Bounds on ground-state correlations in the attractive Hubbard model on the honeycomb lattice at n = 1

Spin-½ electrons move on an infinite two-dimensional lattice with sites A and B in each cell. Each cell's bonds, with the far end's cell offset in brackets, are A–B, B–A(1,0), B–A(0,1). Each site has three bonds.

  H = −Σ_bonds t T_ij + Σ_sites (U/2) q_i²,

with T_ij = Σ_σ (c†_iσ c_jσ + h.c.) and q_i = n_i − 1. Here t = 1 and U = −4. There is n = 1 electron per site, and e is the ground-state energy per site. What can be proved about ⟨q(A00)²⟩ and ⟨T(A00,B00)⟩ and about other local means, in any ground state averaged over the translations and point symmetries of H? Sites are named by position, so B10 is site B of cell (1,0).

Bounds and proved ranges are rounded outwards (lower ends down, upper ends up). Percentages and ratios come from the printed numbers.

Averaging also over spin rotations and the particle–hole symmetry changes none of the means bounded here. The state's expectation values (moments) have the given density, and obey four more kinds of constraint. Minimizing and maximizing a mean over all symmetric moments that do so is a semidefinite program, whose dual certifies the range.

Positivity: ⟨O†O⟩ ≥ 0 for every O on one bond, and for all linear combinations of the following. Operators are taken from windows: those of radius 0 to 3, counted in bonds, around the sites A00 B00 hold 2, 6, 14 and 24 sites. The largest supplies c_i; b_i. That of radius 2 supplies S_i; {n_i, n_i²}; c_i c_i; c†_i c_j; c_i c_j; q_i c_j; S_i c_j; c†_i c_j c_j; S_i S_j; S_i b_j. Here a pair i, j is a bond; b_iσ = (2n_i,−σ − 1)c_iσ; S is the spin. Adjoints and all spin components are included. Positivity is also imposed for all O on the sites A00 B00 A01 A10. These involve 657 moments and give e ≥ −2.847.

Energy: a ground state lies below every trial state. Uncorrelated sites, filled at random so as to minimize just the on-site terms, have energy −2. A Hartree–Fock state (densities that differ by up to 1.34 on equivalent sites) gives e ≤ −2.673. Separate strips holding 11/12 of the bonds, in matrix-product states of bond dimension 120, give e ≤ −2.690. So the moments' energy is held below −2.690.

Stationarity: ⟨[H, O]⟩ = 0 for every number-conserving O. A search among O of low degree gave twelve independent equations with no new moments, raising the bound to −2.845. An example follows. We write P_ij = c†_i↑ c†_i↓ c_j↓ c_j↑ + h.c., X_ij = Σ_σ (c†_iσ c_jσ + h.c.)(n_i,−σ − ½), Y_ij = Σ_σ (c†_iσ c_jσ + h.c.)(n_i,−σ − n_j,−σ)², S_ij = ½ c†_i σ c_j + h.c. (σ being the Pauli matrices) and R_kij = c†_k↑ c†_k↓ (c_i↓ c_j↑ + c_j↓ c_i↑) + h.c.
O = Σ_σ (n_i,−σ − ½) c†_iσ c_jσ − h.c., with i = B00, j = A00, gives after merging equivalent terms
  −1 + 2⟨q(A00)²⟩ − ⟨q(A00) q(B00)⟩ + 4⟨S(A00)·S(B00)⟩ + 2⟨P(A00,B00)⟩ − 2⟨Y(A00,B00)⟩ + 2⟨X(A00,A01)⟩ − ⟨q(B00) T(A00,A01)⟩ + 4⟨S(B00)·S(A00,A01)⟩ + 2⟨R(B00,A00,A01)⟩ = 0.
Without stationarity, the moments found at the lowest and highest ⟨q(A00)²⟩ make it −1.11 and 1.25.

Stability: the state is a ground state of H − μN for some chemical potential μ, so ⟨O†[H − μN, O]⟩ ≥ 0. This is imposed for linear combinations of one-site operators from the window of radius 2. Particle–hole symmetry allows μ = 0, so they may add or remove particles. For Hermitian O it is the sum rule ⟨[O, [H, O]]⟩ ≥ 0:
  O = q(A00) gives 3⟨T(A00,B00)⟩ ≥ 0.

The table has the proved ranges as constraints are added, and then as some are weakened again.
constraints | ⟨q(A00)²⟩ | ⟨T(A00,B00)⟩ | seconds
single bonds and energy | 0.183 to 0.986 | 0.479 to 2.000 | <0.1
positivity and energy | 0.549 to 0.903 | 0.590 to 1.061 | 7
+ stationarity | 0.602 to 0.831 | 0.686 to 0.992 | 6
+ stability | 0.608 to 0.831 | 0.686 to 0.991 | 7
all four, with the mean-field ceiling −2.673 | 0.607 to 0.837 | 0.666 to 0.991 | 7
no energy ceiling | 0.607 to 0.981 | 0.062 to 0.991 | 8
no energy ceiling and no stability | 0.000 to 1.000 | −0.991 to 0.992 | 5
For ⟨q(A00)²⟩, stationarity narrows the range by 35%, and stability then narrows it by 2.6%. With no ceiling it is 1.7 times as wide, and there stability cuts 63% of the range. For ⟨T(A00,B00)⟩, stationarity narrows the range by 35%. With no ceiling it is 3.0 times as wide, and there stability cuts 53% of the range.

With all constraints, the proved ranges are these, beside uncertified values.
mean | bonds apart | proved range | best trial state | mean field
⟨q(A00)²⟩ | 0 | 0.608 to 0.831 | 0.763 | 0.726
⟨T(A00,B00)⟩ | 1 | 0.686 to 0.991 | 0.777 | 0.815
⟨S(A00)·S(B00)⟩ | 1 | −0.080 to −0.030 | −0.045 | −0.062
⟨S(A00)·S(A01)⟩ | 2 | −0.053 to 0.042 | −0.005 | −0.001
⟨q(A00) q(B00)⟩ | 1 | −0.641 to 0.131 | −0.393 | −0.535
⟨q(A00) q(A01)⟩ | 2 | −0.280 to 0.579 | 0.235 | 0.450
⟨P(A00,B00)⟩ | 1 | −0.069 to 0.486 | 0.225 | 0.083

The sign of the spin correlation is antiferromagnetic for ⟨S(A00)·S(B00)⟩, and left open for ⟨S(A00)·S(A01)⟩. The ranges exclude none of the mean-field values. The energy itself is known to 22% of the 0.690 gained over the uncorrelated sites: −2.845 ≤ e ≤ −2.690.